Closed-walk bounds for the Γ-matrix Kitaev model on the pendant-spin lonsdaleite lattice, K = (1, 1, 1)

Spins 3/2, each with five anticommuting Hermitian matrices Γ that square to 1, sit on the infinite lonsdaleite lattice with one extra site hanging from every site. Its 3D cell has eight sites (A1 to A4, B1 to B4), and A2(−1,0,0) is A2 shifted by (−1,0,0) cells. Each cell's twelve bonds form three symmetry classes:
class 1, K₁ = 1: A1–A2, A1–A2(−1,0,0), A1–A2(0,1,0), A3–A4, A3–A4(−1,0,0), A3–A4(0,1,0) (making sheets)
class 2, K₂ = 1: A1–A3, A2–A4(0,0,−1) (making dimers)
class 3, K₃ = 1: A1–B1, A2–B3, A3–B4, A4–B2 (to the pendant sites, making dimers)
A site uses a different Γ for each of its bonds in H = Σ K ΓᵢΓⱼ. Bound the ground-state energy per site, e, without assuming a flux sector.

Bounds are rounded outwards (lower ones down, upper ones up). Gaps come from the printed bounds.

Kitaev's mapping turns H into free Majorana fermions with conserved bond signs uᵢⱼ = −uⱼᵢ = ±1. For the best signs, e = −⟨|ε|⟩/2, averaged over the eigenvalues ε of Mᵢⱼ = iKuᵢⱼ. Row sums show |ε| ≤ 5. The moments μₙ = ⟨εⁿ⟩ count closed walks, and odd loops cancel against their reverses. Let w₁, w₂, w₃ be the mean product of iu around these loops, from −1 (π flux) to 1:
w₁: A1–A2–A1(1,0,0)–A3(1,0,0)–A4–A3, six hexagons a cell
w₂: A1–A2–A1(1,0,0)–A2(1,1,0)–A1(1,1,0)–A2(0,1,0), two hexagons a cell
w₃: A1–A3–A4–A3(1,0,0)–A1(1,0,0)–A2(1,1,0)–A1(1,1,0)–A2(0,1,0), twelve octagons a cell
With ΣK² = 5 at A1 and 1 at B1,
  μ₂ = 3
  μ₄ = 23
  μ₆ = 219 + 9w₁ + 3w₂
  μ₈ = 2287 + 288w₁ + 96w₂ + 24w₃
  μ₁₀ = 25203 + 6120w₁ + 2040w₂ + 960w₃ + 240v
where −1 ≤ v ≤ 1 averages the 96 further loops a cell that 10 steps can trace.

Cauchy–Schwarz gives e ≥ −√μ₂/2 ≥ −0.8661. An even polynomial that touches t = |ε| from above at 1 and 3 uses more:
  171 + 235t² − 23t⁴ + t⁶ − 384t = (t − 1)²(t − 3)²(19 + 8t + t²) ≥ 0.
Averaging gives 384⟨|ε|⟩ ≤ 566 + 9w₁ + 3w₂, which is at most 578, at w₁ = 1 and w₂ = 1. So e ≥ −289/384 > −0.7527.

For a trial sector, take u = 1 along each bond as listed, but −1 on A1–A2(−1,0,0) and A3–A4(−1,0,0), repeated in every cell. Then w₁ = 1, w₂ = 1 and w₃ = 1, and this sector has μ₄ = 23 and μ₆ = 231. Hölder's inequality gives e ≤ −√(μ₂³/μ₄)/2 ≤ −0.5417, and polynomials under |ε| of degree 8, 12 and 32 give −0.6085, −0.6341 and −0.6837. An uncertified band sum is −0.6923.

Any even polynomial above |ε| on [0, 5] bounds e from below once every loop is given its worst flux. A linear program picks one of each degree, and Sturm's theorem checks it. The last two columns describe the uncertified optimum, and like the gap they use the loop relations.
degree | loop types | e ≥ | with loop relations | relative gap to −0.6837 | touches at t | w₁, w₂, w₃
2 | 0 | −0.8661 | −0.8661 | 27% | 1.7 | –
4 | 0 | −0.8174 | −0.8174 | 20% | 1.5, 5.0 | –
6 | 2 | −0.7484 | −0.7484 | 9.5% | 1.1, 3.2 | 1, 1
8 | 3 | −0.7389 | −0.7367 | 7.8% | 1.0, 3.1, 5.0 | 1, 1, 1
10 | 12 | −0.7155 | −0.7141 | 4.4% | 0.7, 2.5, 3.7 | 0.86, 0.78, 0.78
12 | 34 | −0.7128 | −0.7101 | 3.9% | 0.7, 2.4, 3.6, 5.0 | 0.80, 0.80, 0.80
14 | 185 | −0.7059 | −0.7037 | 2.9% | 0.6, 2.1, 3.1, 3.7 | 0.26, 0.26, 0.26
Loops of types 1 and 2 merge into one of type 3, whose sign is their product. That relation requires w₁ + w₂ − w₃ ≤ 1. Without the relations, the optimum at degree 8 has w₁ = 1, w₂ = 1 and w₃ = −1, which makes the left side 3.

The best lower bound is the table's entry for degree 14 with loop relations, from a separate polynomial that isn't printed. So −0.7037 ≤ e ≤ −0.6837. The 0.02 between the bounds is too wide for this energy argument to fix the sign of w₁, w₂ or w₃.